Free energy of the four-state Potts antiferromagnet on the checkerboard lattice with two types of bond

The infinite checkerboard lattice has sites A and B in each cell (x,y). With a bare letter meaning cell 0, the bonds of type 1 are the translates of A–A(1,0), A–B(1,0), A–B(0,−1) and B–B(0,1); those of type 2 are the translates of A–B and A–B(1,−1). Each site has one of the colours a, b, c, d, and δᵢⱼ is 1 for equal colours and 0 otherwise. The Boltzmann weight has a factor (1/2)^δᵢⱼ for each bond of type 1 and (1/3)^δᵢⱼ for each bond of type 2. Z sums these weights on a box of N sites with free boundaries. Bound p = lim (ln Z)/N, which is −βf per site.

Bounds are rounded outwards (lower ones down, upper ones up). Gaps and percentages come from the printed numbers.

The best product state found is uniform. By Gibbs–Bogoliubov, p is at least any state's entropy plus its mean log weight, here ln 4 + (1/2) ln(1/2) + (1/4) ln(1/3), so p ≥ 0.7650.

Order the sites by y, then x, then letter, and write the weight as a product of one factor W per site, which depends on that site and on a few earlier ones, its shield. Summing over the last site turns its W into a number R(shield), and so on backwards, so each site multiplies Z by between min R and max R. Moving a positive factor from some sites in one W to their translates in another leaves p unchanged, and can make R more even. Each site is numbered 0, and its shield 1, 2, … is the first k of its list.
A: A(−1,0), B(1,−1), B(0,−1), B(2,−1), B(−1,0), B(3,−1), B(−2,0), B(4,−1)
B: A, A(−1,0), B(0,−1), B(−1,0), B(−2,0), B(1,−1), B(2,−1), B(−3,0)
Shield states are listed up to permuting the colours.

With nothing moved, only the sites that interact with site 0 matter.
A: W = (1/2)^(δ₀₁ + δ₀₃) · (1/3)^δ₀₂, so R(aaa) = 1/12 + 3 = 37/12, R(aab) = R(abb) = 1/6 + 1/2 + 2 = 8/3, R(aba) = 1/4 + 1/3 + 2 = 31/12, R(abc) = 2×1/2 + 1/3 + 1 = 7/3.
B: W = (1/2)^(δ₀₂ + δ₀₃) · (1/3)^δ₀₁, so R(aaa) = 1/12 + 3 = 37/12, R(aab) = R(aba) = 1/6 + 1/2 + 2 = 8/3, R(abb) = 1/3 + 1/4 + 2 = 31/12, R(abc) = 1/3 + 2×1/2 + 1 = 7/3.
Hence 7/3 × 7/3 ≤ e^(2p) ≤ 37/12 × 37/12, and 0.847 ≤ p ≤ 1.127.

At k = 3, move factors from 1,3 of A to 0,2 of A; 1,2 of B to 0,1 of A; 1,3 of B to 0,3 of A and 2,3 of B to 0,2 of A.
A: W = (1/2)^(δ₀₁ + δ₀₃) · (1/3)^δ₀₂ · (9/8)^(δ₀₂ − δ₁₃) · (10/9)^(δ₀₁ + δ₀₃) · (14/13)^δ₀₂, so R(aaa) = 0.11079 + 3×0.88889 ≈ 2.777, R(aab) = R(abb) = 0.224 + 0.556 + 2 = 2.780, R(aba) = 0.274 + 0.359 + 2×0.889 = 2.411, R(abc) = 2×0.5556 + 0.4038 + 1 = 2.515.
B: W = (1/2)^(δ₀₂ + δ₀₃) · (1/3)^δ₀₁ · (9/10)^(δ₁₂ + δ₁₃) · (13/14)^δ₂₃, so R(aaa) = 0.063 + 3×0.752 = 2.319, R(aab) = R(aba) = 0.150 + 0.450 + 2×0.900 = 2.400, R(abb) = 0.3095 + 0.2321 + 2×0.9286 ≈ 2.399, R(abc) = 0.333 + 2×0.500 + 1 = 2.333.
Hence, rounding outwards, 2.411 × 2.319 ≤ e^(2p) ≤ 2.780 × 2.400, and 0.860 ≤ p ≤ 0.949.

At k = 4, move factors from 1,2 of A to 0,4 of A; 1,3 of A to 0,2 of A; 2,3 of A to 0,4 of B; 1,2 of B to 0,1 of A; 1,3 of B to 0,3 of A and 2,3 of B to 0,2 of A.
A: W = (1/2)^(δ₀₁ + δ₀₃) · (1/3)^δ₀₂ · (13/12)^(δ₀₄ − δ₁₂ − δ₂₃) · (19/18)^(δ₀₂ − δ₁₃) · (21/19)^(δ₀₁ + δ₀₃) · (15/14)^δ₀₂, so R(aaaa) = 2.522, R(aaab) = 2.582, R(aaba) = R(abbb) = 2.565, R(aabb) = R(abba) = 2.591, R(aabc) = R(abbc) = 0.1923 + 0.5101 + 1 + 0.9231 ≈ 2.626, R(abaa) = 2.565, R(abab) = 2.571, R(abac) = 2.620, R(abca) = R(abcc) = 2.528, R(abcb) = 2×0.553 + 0.408 + 1 = 2.514, R(abcd) = 2.566.
B: W = (1/2)^(δ₀₂ + δ₀₃) · (1/3)^δ₀₁ · (13/12)^δ₀₄ · (19/21)^(δ₁₂ + δ₁₃) · (14/15)^δ₂₃, so R(aaaa) = 0.069 + 3×0.764 = 2.361, R(aaab) = 2.419, R(aaba) = R(abaa) = 2.425, R(aabb) = R(abab) = 2.450, R(aabc) = R(abac) = 2.488, R(abba) = 2.437, R(abbb) = 2.431, R(abbc) = 0.3111 + 0.2333 + 1.0111 + 0.9333 ≈ 2.489, R(abca) = 2.361, R(abcb) = R(abcc) = 2.375, R(abcd) = 2.417.
Hence, rounding outwards, 2.513 × 2.361 ≤ e^(2p) ≤ 2.626 × 2.489, and 0.890 ≤ p ≤ 0.939.

Next, arbitrary moved factors are optimized for each side separately, the lower one by a local search. The upper bound is then the Markov entropy decomposition, which replaces the entropy per site by that of a site given its shield. Gaps are relative to Δ = p − 0.7651, the gain over uniformly random states, which is 0.149 at the midpoint of the best bounds.
k | shield states | p ≥ | p ≤ | gap/Δ | time
3 | 10 | 0.888 | 0.940 | 35% | 0.1 s
4 | 30 | 0.904 | 0.921 | 11% | 0.1 s
5 | 102 | 0.906 | 0.918 | 8.1% | 0.1 s
6 | 374 | 0.9123 | 0.9154 | 2.1% | 0.3 s
7 | 1,430 | 0.9130 | 0.9143 | 0.87% | 2 s
8 | 5,590 | 0.91334 | 0.91386 | 0.35% | 10 s

Adding B(3,−1) for A and B(1,−1) for B at k = 6 divides the gap by 3.9, while adding B(−1,0) for A and B(−2,0) for B at k = 5 removes 29% of it. The Bethe approximation, 0.9369, lies 15% of Δ above the best upper bound. At k = 6, the upper bound is 1.127 with nothing moved, no better with one-site factors, 0.9191 with pairs, 0.9157 with triples and 0.9154 with four-site factors, as with all factors.

The local distribution that attains the k = 8 upper bound has, uncertified, ⟨δᵢⱼ⟩ = 0.170 on type 1 and ⟨δᵢⱼ⟩ = 0.114 on type 2, against 0.250 and 0.250 in the product state. With the weight (1/3)^(δᵢⱼ) changed to w^(δᵢⱼ), the bounds on p are these.
w | product state ≥ | k = 6 ≥ | k = 6 ≤
1/8 | 0.520 | 0.8374 | 0.8433
1/5 | 0.637 | 0.8651 | 0.8698
1/4 | 0.693 | 0.8830 | 0.8871
1/3 | 0.765 | 0.9123 | 0.9154
2/5 | 0.810 | 0.9351 | 0.9376
1/2 | 0.866 | 0.9683 | 0.9700
2/3 | 0.938 | 1.02138 | 1.02213